Choosing moments to bound the energy of maleic anhydride in the Pariser–Parr–Pople model

The molecule is C₄H₂O₃, with the SMILES O=C1C=CC(=O)O1. Its seven heavy atoms, numbered in that order, have one π orbital each, and the seven bonds are 1–2–3–4–5–6, 2–7 and 5–7. The Hamiltonian is H = −t Σ hᵢⱼ + Σ εᵢnᵢ + U Σ nᵢ↑nᵢ↓ + Σ Vᵢⱼ(nᵢ − zᵢ)(nⱼ − zⱼ), where hᵢⱼ = Σσ (c†ᵢσ cⱼσ + h.c.) hops along a bond. Here t = 2.4 eV and U = 11.26 eV. The site energy εᵢ is −4 eV on oxygens 1 and 6, −12 eV on oxygen 7, and 0 elsewhere. The core charge zᵢ is 2 on atom 7, and 1 elsewhere. The geometry is idealized as flat, with bonds of 1.4 Å, regular rings and radial bonds from the rings. The last sum has each pair of atoms once. At r Å apart, Vᵢⱼ is Ohno's form U/√(1 + (Ur/14.4)²) rounded to 0.01 eV, which at the shortest distances gives 7.59 eV at 1.40 Å, 5.54 eV at 2.265 Å and 5.14 eV at 2.49 Å.

E₀ is the lowest energy of this finite lattice model with eight π electrons. Which of 11 families of constraints raise a lower bound on it most?

Bounds are rounded outwards (lower ones down, upper ones up), and in the table of candidates, shares between 1.5% and 2% are rounded down. Unless stated otherwise, gaps and percentages come from the printed numbers.

The Hückel levels are −12.977, −5.274, −5.194, −2.981, −0.426, 2.752 and 4.100 eV, so eight free electrons close a shell below a gap of 2.555 eV, at a total of −52.85 eV. With the interaction, the best determinant found gives E₀ ≤ −35.276 eV, and a Lanczos vector of spin 0 over 1225 determinants gives E₀ ≤ −36.046 eV. Their difference, 0.770 eV, serves as the correlation energy.

A ground state makes the matrix ⟨A†B⟩ positive semidefinite for A, B in any list of operators, and has ⟨A†(Σnᵢ − 8)⟩ = 0, so the least ⟨H⟩ under these conditions is a lower bound. The first list has 1, cᵢσ, nᵢ, nᵢ↑nᵢ↓, cᵢ↑cᵢ↓, the spins Sᵢ and their adjoints. Averaging over spin rotations and the symmetry (1↔6, 2↔5, 3↔4) leaves 89 unknown moments, and the bound is −39.888 eV. No state has the optimal moments found. They make atom 3 empty, single and double with probabilities p₀ = 0.0004, p₁ = 0.9996 and p₂ = 0.0000, for which Cauchy–Schwarz limits √(⟨h₂₃⟩² + ⟨h₃₄⟩²) to √(8p₁)(√p₀ + √p₂) = 0.06, yet they have √(0.876² + 1.647²) = 1.87.

At atom 2 the equations of motion are
  [c₂↑, H] = −2.4c₁↑ − 2.4c₃↑ − 2.4c₇↑ + 11.26n₂↓c₂↑ + φc₂↑,
  [n₂↓c₂↑, H] = 11.26n₂↓c₂↑ + φn₂↓c₂↑ − 2.4(n₂↓c₁↑ − S⁻₂c₁↓ + c†₁↓c₂↑c₂↓) − 2.4(n₂↓c₃↑ − S⁻₂c₃↓ + c†₃↓c₂↑c₂↓) − 2.4(n₂↓c₇↑ − S⁻₂c₇↓ + c†₇↓c₂↑c₂↓),
where φ = 7.59(n₁ − 1) + 7.59(n₃ − 1) + 7.59(n₇ − 2) + 5.54(n₄ − 1) + … is the potential of the other atoms.
They suggest some of these 11 candidates, each taken together with adjoints, spin-rotated images and i ↔ j:
- Hubbard operators: nᵢ↓cᵢ↑ on the 7 atoms
- singlet pairs: cᵢ↑cⱼ↓ − cᵢ↓cⱼ↑ on the 7 bonds
- triplet pairs: cᵢ↑cⱼ↑ on the 7 bonds
- spin-dressed electrons: Sᶻᵢcⱼ↑ + S⁻ᵢcⱼ↓ on the 7 bonds
- charge-dressed electrons: nᵢcⱼ↑ on the 7 bonds
- pair-dressed holes: c†ⱼ↓cᵢ↑cᵢ↓ on the 7 bonds
- spin-3/2 operators: S⁺ᵢcⱼ↓ on the 7 bonds
- distant spin dressings: Sᶻᵢcₖ↑ + S⁻ᵢcₖ↓ on the 9 pairs i, k two bonds apart
- distant pairs: cᵢσ cₖσ′ on the 9 pairs i, k two bonds apart
- three-site density matrices: ρ ⪰ 0 on the 9 connected triples
- stationarity conditions: ⟨[H, A†B]⟩ = 0, true of any eigenstate, for A and B of the form cᵢ↑ or nᵢ↓cᵢ↑

Each round tries every candidate left. The table gives the share of the remaining gap that it closes, and the best is kept. A row ends when its family is kept. We stop after six rounds. Figures for sets whose bounds aren't printed use unrounded values.

candidate | round 1 | round 2 | round 3 | round 4 | round 5 | round 6
Hubbard operators | 53% | 24% | 44%
singlet pairs | 22% | 5% | 6% | 1% | 0.2% | 0.1%
triplet pairs | 0% | 4% | 2% | 0% | 0% | 0%
spin-dressed electrons | 0% | 27% | 37% | 36%
charge-dressed electrons | 30% | 27%
pair-dressed holes | 36% | 14% | 26% | 22% | 24%
spin-3/2 operators | 0% | 4% | 1% | 0.3% | 0% | 0%
distant spin dressings | 0% | 9% | 7% | 15% | 17% | 22%
distant pairs | 1.5% | 1% | 0.3% | 0% | 0% | 0%
three-site density matrices | 56%
stationarity conditions | 0% | 3% | 1% | 0.4% | 1% | 0.1%

round | added | moments | largest block | seconds for the kept set | E₀ ≥ | gap/correlation energy
1 | three-site density matrices | 428 | 8 | 0.4 | −37.729 | 219%
2 | charge-dressed electrons | 471 | 11 | 0.7 | −37.268 | 159%
3 | Hubbard operators | 496 | 15 | 0.5 | −36.734 | 89%
4 | spin-dressed electrons | 604 | 22 | 1.2 | −36.489 | 58%
5 | pair-dressed holes | 760 | 29 | 2.0 | −36.384 | 44%
6 | distant spin dressings | 1075 | 38 | 3.2 | −36.310 | 34%

The spin-dressed electrons work together with the three-site density matrices: they raise the bound by under 0.001 eV in round 1, but by 0.448 eV in round 2. Once the three-site density matrices are in, the gain from Hubbard operators falls from 2.040 eV to 0.400 eV. Leaving one family out of the final set multiplies its gap by 1.47 (three-site density matrices), 3.3 (charge-dressed electrons), 1.74 (Hubbard operators), 1.72 (spin-dressed electrons), 1.39 (pair-dressed holes) and 1.28 (distant spin dressings).

Here are some uncertified moments of the optima found, beside the symmetry-averaged trial state's.

moment | round 1 | round 2 | round 6 | trial state
⟨n₁⟩ | 1.353 | 1.349 | 1.401 | 1.409
⟨n₂⟩ | 0.817 | 0.829 | 0.776 | 0.754
⟨n₃⟩ | 0.986 | 0.984 | 0.968 | 0.971
⟨n₇⟩ | 1.687 | 1.674 | 1.711 | 1.732
⟨n₁↑n₁↓⟩ | 0.379 | 0.385 | 0.435 | 0.445
⟨n₂↑n₂↓⟩ | 0.106 | 0.124 | 0.123 | 0.113
⟨n₃↑n₃↓⟩ | 0.157 | 0.165 | 0.166 | 0.165
⟨n₇↑n₇↓⟩ | 0.699 | 0.685 | 0.725 | 0.744
⟨h₁₂⟩ | 1.404 | 1.406 | 1.474 | 1.512
⟨h₂₃⟩ | 0.899 | 0.876 | 0.713 | 0.682
⟨h₂₇⟩ | 0.882 | 0.890 | 0.839 | 0.814
⟨h₃₄⟩ | 1.586 | 1.585 | 1.626 | 1.647
⟨S₁·S₂⟩ | −0.301 | −0.265 | −0.272 | −0.284
⟨S₂·S₃⟩ | −0.132 | −0.135 | −0.072 | −0.063
⟨S₂·S₇⟩ | −0.078 | −0.080 | −0.072 | −0.066
⟨S₃·S₄⟩ | −0.411 | −0.394 | −0.384 | −0.394

With the multipliers checked in interval arithmetic, the families kept give −36.310 ≤ E₀ ≤ −36.046 eV.